Borromean windows of AABC and its parts, in exponential wells

Particles move in the three-dimensional continuum at zero total momentum, with H = Σkᵢpᵢ² + gΣxᵢⱼ v(rᵢⱼ), p = −i∇ and v(r) = −exp(−r). Here k = ħ²/2m is 1/2 for A, 1 for B and 1 for C, and x is 0 for AA, 1 for AB, 1 for AC and 1.1 for BC. Like particles are bosons. For AAB, AAC, ABC and AABC, numbered as written, bound the critical g above which H has negative spectrum. Which can be bound while none of their parts is?

Bounds are rounded outwards (lower ones down, upper ones up), which can only narrow a proved window. The table's ratios come from the printed bounds, and are also rounded outwards.

Counting nodes at zero energy shows that p² + gv first binds at g₀ ∈ [1.4457, 1.4458]. So a pair binds at g₀(kᵢ + kⱼ)/x, which is in [2.168, 2.169] for AB, [2.168, 2.169] for AC and [2.628, 2.629] for BC.
If the kinetic energy T is at least Σaᵢⱼpᵢⱼ², with each pᵢⱼ conjugate to rᵢⱼ, then H ≥ 0 for g ≤ g₀ min(a/x). The naive shares (kᵢ + kⱼ)/(number of bodies − 1) drop each pair's overall motion, and Hall and Post's (kᵢ + kⱼ)(mᵢ + mⱼ)/Σm do not. Better still, take a simplex with squared edges Dᵢⱼ, put (Dⱼₗ − Dᵢₗ)/2Dᵢⱼ of each spectator's pₗ into pᵢⱼ, match T whenever pᵢ = −pⱼ and the rest vanish, and tune D until a is nearly proportional to x. Shares and their equations are exact rationals, used unrounded, and decimals of a/x are rounded down. In the other direction, a trial state has negative energy above g = ⟨T⟩/⟨−Σxv⟩.

AAB. For AB, the naive a/x = 3/4 gives 1.084, and Hall and Post's 9/10 gives 1.301. Edges D₁₂ = 21 and D₁₃ = 17 give p₁₂ = (p₁ − p₂)/2 and p₁₃ = (p₁ − p₃)/2 − (2/17)p₂. Matching needs
a₁₂ + 0.7630 a₁₃ ≈ 1
(1/4) a₁₂ + 1.1462 a₁₃ ≈ 1.5
so T ≈ 0.001811 p₁₂² + 1.308 (p₁₃² + p₂₃²). Now a/x ≥ 1.308, and nothing binds up to 1.890. A Gaussian with ⟨r²⟩ ≈ (18.6, 15.1) has ⟨T⟩ ≤ 0.3910 and ⟨Σxv⟩ ≤ −0.1366, so its energy is negative from g = 2.863.

AAC. For AC, the naive a/x = 3/4 gives 1.084, and Hall and Post's 9/10 gives 1.301. Edges D₁₂ = 21 and D₁₃ = 17 give p₁₂ = (p₁ − p₂)/2 and p₁₃ = (p₁ − p₃)/2 − (2/17)p₂. Matching needs
a₁₂ + 0.7630 a₁₃ ≈ 1
(1/4) a₁₂ + 1.1462 a₁₃ ≈ 1.5
so T ≈ 0.001811 p₁₂² + 1.308 (p₁₃² + p₂₃²). Now a/x ≥ 1.308, and nothing binds up to 1.890. A Gaussian with ⟨r²⟩ ≈ (18.6, 15.1) has ⟨T⟩ ≤ 0.3910 and ⟨Σxv⟩ ≤ −0.1366, so its energy is negative from g = 2.863.

ABC. For AB, AC and BC, the naive a/x = (3/4, 3/4, 10/11) gives 1.084, and Hall and Post's (9/8, 9/8, 10/11) gives 1.314. Edges D₁₂ = 24, D₁₃ = 24 and D₂₃ = 30 give p₁₂ = (p₁ − p₂)/2 + (1/8)p₃, p₁₃ = (p₁ − p₃)/2 + (1/8)p₂ and p₂₃ = (p₂ − p₃)/2. Matching needs
a₁₂ + (9/64) a₁₃ + (1/4) a₂₃ = 3/2
(9/64) a₁₂ + a₁₃ + (1/4) a₂₃ = 3/2
(25/64) a₁₂ + (25/64) a₁₃ + a₂₃ = 2
so T = (128/121) p₁₂² + (128/121) p₁₃² + (142/121) p₂₃². Now a/x ≥ (1.057, 1.057, 1.066), and nothing binds up to 1.528. A Gaussian with ⟨r²⟩ ≈ (14.1, 14.1, 17.4) has ⟨T⟩ ≤ 0.4884 and ⟨Σxv⟩ ≤ −0.2104, so its energy is negative from g = 2.322.

AABC. For AB, AC and BC, the naive a/x = (1/2, 1/2, 20/33) gives 0.722, and Hall and Post's (3/4, 3/4, 20/33) gives 0.876. Edges D₁₂ = 49, D₁₃ = 46, D₁₄ = 46 and D₃₄ = 50 give p₁₂ = (p₁ − p₂)/2, p₁₃ = (p₁ − p₃)/2 − (3/92)p₂ + (1/23)p₄, p₁₄ = (p₁ − p₄)/2 − (3/92)p₂ + (1/23)p₃ and p₃₄ = (p₃ − p₄)/2. Matching needs
a₁₂ + 0.5673 a₁₃ + 0.5673 a₁₄ ≈ 1
(1/4) a₁₂ + 1.2185 a₁₃ + 0.2142 a₁₄ + (1/4) a₃₄ ≈ 1.5
(1/4) a₁₂ + 0.2142 a₁₃ + 1.2185 a₁₄ + (1/4) a₃₄ ≈ 1.5
0.5907 a₁₃ + 0.5907 a₁₄ + a₃₄ ≈ 2
so T ≈ 0.003045 p₁₂² + 0.8786 (p₁₃² + p₂₃²) + 0.8786 (p₁₄² + p₂₄²) + 0.9619 p₃₄². Now a/x ≥ (0.8786, 0.8786, 0.8744), and nothing binds up to 1.264. A Gaussian with ⟨r²⟩ ≈ (15.9, 14.8, 14.8, 16.0) has ⟨T⟩ ≤ 0.6687 and ⟨Σxv⟩ ≤ −0.3482, so its energy is negative from g = 1.921.

Sums of correlated Gaussians (their number and time in brackets) give upper bounds. The last column is the critical g relative to the g at which one of the cluster's pairs first binds, so it is at most 1.
cluster | critical g ≥ | ≤, small basis | ≤, large basis | ratio
AAB | 1.890 | 2.120 (8, 0.1 s) | 2.102 (32, 1.1 s) | [0.871, 0.970]
AAC | 1.890 | 2.120 (8, 0.09 s) | 2.102 (32, 1.0 s) | [0.871, 0.970]
ABC | 1.528 | 1.873 (8, 0.08 s) | 1.837 (32, 0.7 s) | [0.704, 0.848]
AABC | 1.264 | 1.615 (10, 0.2 s) | 1.600 (48, 4.7 s) | [0.582, 0.739]
AAB is bound with no bound part for 2.102 < g ≤ 2.168. AAC is bound with no bound part for 2.102 < g ≤ 2.168. ABC is bound with no bound part for 1.837 < g ≤ 2.168. AABC has negative spectrum before any pair does, but ABC is only excluded up to 1.528, so which of them binds first is undecided.